Three qubits on a chain with YY coupling, and one mode with bond coupling

With Pauli matrices X, Y, Z and an untruncated oscillator a, in units of a's quantum,
H = Z₁ + Z₂ + Z₃ + Y₁Y₂ + Y₂Y₃ + a†a + (Y₁Y₂ − Y₂Y₃)(a + a†).
Bound the ground energy E from below, by sums of squares and by constraints on the ground state's moments.

Bounds are rounded outwards (lower ones down, upper ones up). Gaps and percentages come from the printed numbers, unless stated otherwise.

H is real and commutes with Z₁Z₂Z₃ and the relabelling (3 → 1, 1 → 3, a → −a). A Ritz state with up to 20 quanta gives E ≤ −4.47675, which is S ≈ 0.983 below the uncoupled level at −3.494. Dropping the square A†A with A = Y₁Y₂ − Y₂Y₃ + a leaves −2 + Z₁ + Z₂ + Z₃ + Y₁Y₂ + Y₂Y₃ + 2Y₁Y₃, so E ≥ −5.9211, a gap of 1.5 S.

Any other squares A†A may be dropped too, if what remains acts on the qubits alone. Letting A combine a, a† and qubit operators of the same symmetry gives −4.6995, closing 85% of that gap. Further terms in A, the best pair first, with the runners-up in brackets:
Y₁Y₃a and Y₁Y₃a†: −4.5920, 92% closed (in their place, the pair with Z₂a would reach about −4.5964 and that with Z₁Z₃a −4.6011).
Z₂a and Z₂a†: −4.5186, 97% closed (in their place, the pair with Y₁Z₂Y₃a would reach about −4.5186 and that with X₁X₃a −4.5649).

Pruned and rounded, such a certificate is H = R + Σ Qᵢⱼvᵢ†vⱼ, with Q positive semidefinite and given by its lower triangle:
v = (X₁X₂ − X₂X₃, i(Y₁X₂ − X₂Y₃), Y₁Y₂ − Y₂Y₃, Y₁Y₂Z₃ − Z₁Y₂Y₃, a, a†, Z₂a, Z₂a†, Y₁Y₃a, Y₁Y₃a†),
Q = [0.029; −0.002, 0.1; 0.145, 0.085, 0.924; 0.045, −0.004, 0.264, 0.088; 0.079, −0.007, 0.451, 0.144, 0.249; −0.079, 0.007, −0.451, −0.144, −0.246, 0.248; 0.006, −0.046, −0.01, 0.011, 0.02, −0.02, 0.025; 0.006, −0.039, −0.003, 0.011, 0.02, −0.02, 0.019, 0.019; −0.073, −0.039, −0.461, −0.133, −0.227, 0.227, 0.003, 0, 0.233; −0.073, −0.032, −0.454, −0.133, −0.227, 0.227, 0, −0.003, 0.227, 0.226].
Expanding reproduces H's terms with oscillators, for example:
Y₁Y₂a: 0.046 + 0.039 + 0.451 − 0.451 + 0.461 + 0.454 = 1
a†a: 0.249 + 0.248 + 0.025 + 0.019 + 0.233 + 0.226 = 1
X₁X₂a: 0.079 − 0.079 = 0
iX₁Y₂a: −0.006 + 0.006 − 0.133 + 0.133 = 0
iY₁X₂a: 0.007 + 0.007 − 0.039 + 0.032 − 0.01 + 0.003 = 0
iY₁X₂Z₃a: 0.073 − 0.073 + 0.011 − 0.011 = 0
Y₁Y₂Z₃a: 0.144 − 0.144 = 0
a²: −0.246 + 0.019 + 0.227 = 0
Z₂a²: 0.02 − 0.02 = 0
Z₂a†a: 2·0.02 − 2·0.02 = 0
What remains is R = −2.775 + 0.468(Z₁ + Z₃) + 0.7Z₂ + Y₁Y₂ + Y₂Y₃ + 0.298(Z₁Z₂ + Z₂Z₃) + 0.234X₁X₃ + 1.594Y₁Y₃ + 0.526Y₁Z₂Y₃ + 0.18Z₁Z₂Z₃, whose lowest eigenvalue gives E ≥ −4.612. This short version closes 91% of the first gap.

Allowing every A that is linear in the oscillator is the same as minimizing ⟨H⟩ over moments of degree 2 with all ⟨A†A⟩ ≥ 0, and gives −4.5186. An eigenstate also has ⟨[H, O]⟩ = 0, which that optimum violates. Of the most violated cases, these four gain most, with shares from unrounded bounds:
[H, X₁X₂a] = Z₁Z₂ + iX₁Z₂Y₃ − X₁X₂a + 2i(X₁Y₂a + Y₁X₂a) − 2iX₁Z₂Y₃a + 2i(X₁Z₂Y₃a² + X₁Z₂Y₃a†a) has the mean −0.52. Imposed alone, it closes 62% of what is left.
[H, Y₁Y₂Z₃a] = −Z₃ − iY₁X₃ + 2iY₁X₃a − 2i(X₁Y₂Z₃a + Y₁X₂Z₃a) − Y₁Y₂Z₃a − 2i(Y₁X₃a² + Y₁X₃a†a) has the mean −0.52. Imposed alone, it closes 62% of what is left.
[H, X₁Z₂X₃a²] = 2(X₁X₂Z₃a − Z₁X₂X₃a) − 2X₁Z₂X₃a² + 2i(X₁Z₂Y₃a² + Y₁Z₂X₃a²) has the mean −0.94. Imposed alone, it closes 48% of what is left.
[H, Y₁Y₃a²] = 2(Y₁Y₂a − Y₂Y₃a) − 2i(X₁Y₃a² + Y₁X₃a²) − 2Y₁Y₃a² has the mean −0.94. Imposed alone, it closes 48% of what is left.
A ground state has ⟨O†[H, O]⟩ ≥ 0 as well, since O cannot lower its energy. One case limits the fourth moment:
O = a²: ⟨2(Y₁Y₂a†²a − Y₂Y₃a†²a) + 2a†²a²⟩ ≤ 0.

In the table O runs over the products whose commutator fits the degree, and ⟨Oᵢ†[H, Oⱼ]⟩ is a positive matrix. A row keeps the bound from a subset of its constraints if that came out higher.
constraints | moments | lower bound | gap/S | time
degree 2: squares | 59 | −4.5186 | 0.043 | 30 ms
and [H, O] | 59 | −4.4815 | 0.0048 | 30 ms
and O†[H, O] | 59 | −4.4815* | 0.0048 | 0.2 s
degree 4: squares alone | 137 | −4.5186 | 0.043 | 0.2 s
and O†[H, O] for O = a² | 137 | −4.4871 | 0.011 | 0.1 s
and [H, O] | 137 | −4.4780 | 0.0013 | 0.1 s
and O†[H, O] | 137 | −4.4780* | 0.0013 | 2 s
*Proved, but the solver was too inaccurate to tell whether these constraints give more.
Squares of degree 4 alone gain nothing, as their quartic terms cannot cancel. The solver's residuals are bounded with the ground state's ‖aᵏψ‖ ≤ 2ᵏ, which follows from taking those powers for O.

With ⟨H⟩ held below the Ritz bound, the sixth row encloses these moments of the equal mixture of ground states:
moment | first row's optimum (uncertified) | proved
⟨Z₁⟩ | −0.397 | [−0.44, −0.41]
⟨Z₂⟩ | −0.293 | [−0.30, −0.27]
⟨Y₁Y₂⟩ | −0.033 | [−0.07, −0.05]
⟨Y₁Y₂a⟩ | −1.627 | [−1.59, −1.52]
⟨a²⟩ | 3.254 | [3.04, 3.18]
⟨a†a⟩ | 3.141 | [2.90, 3.08]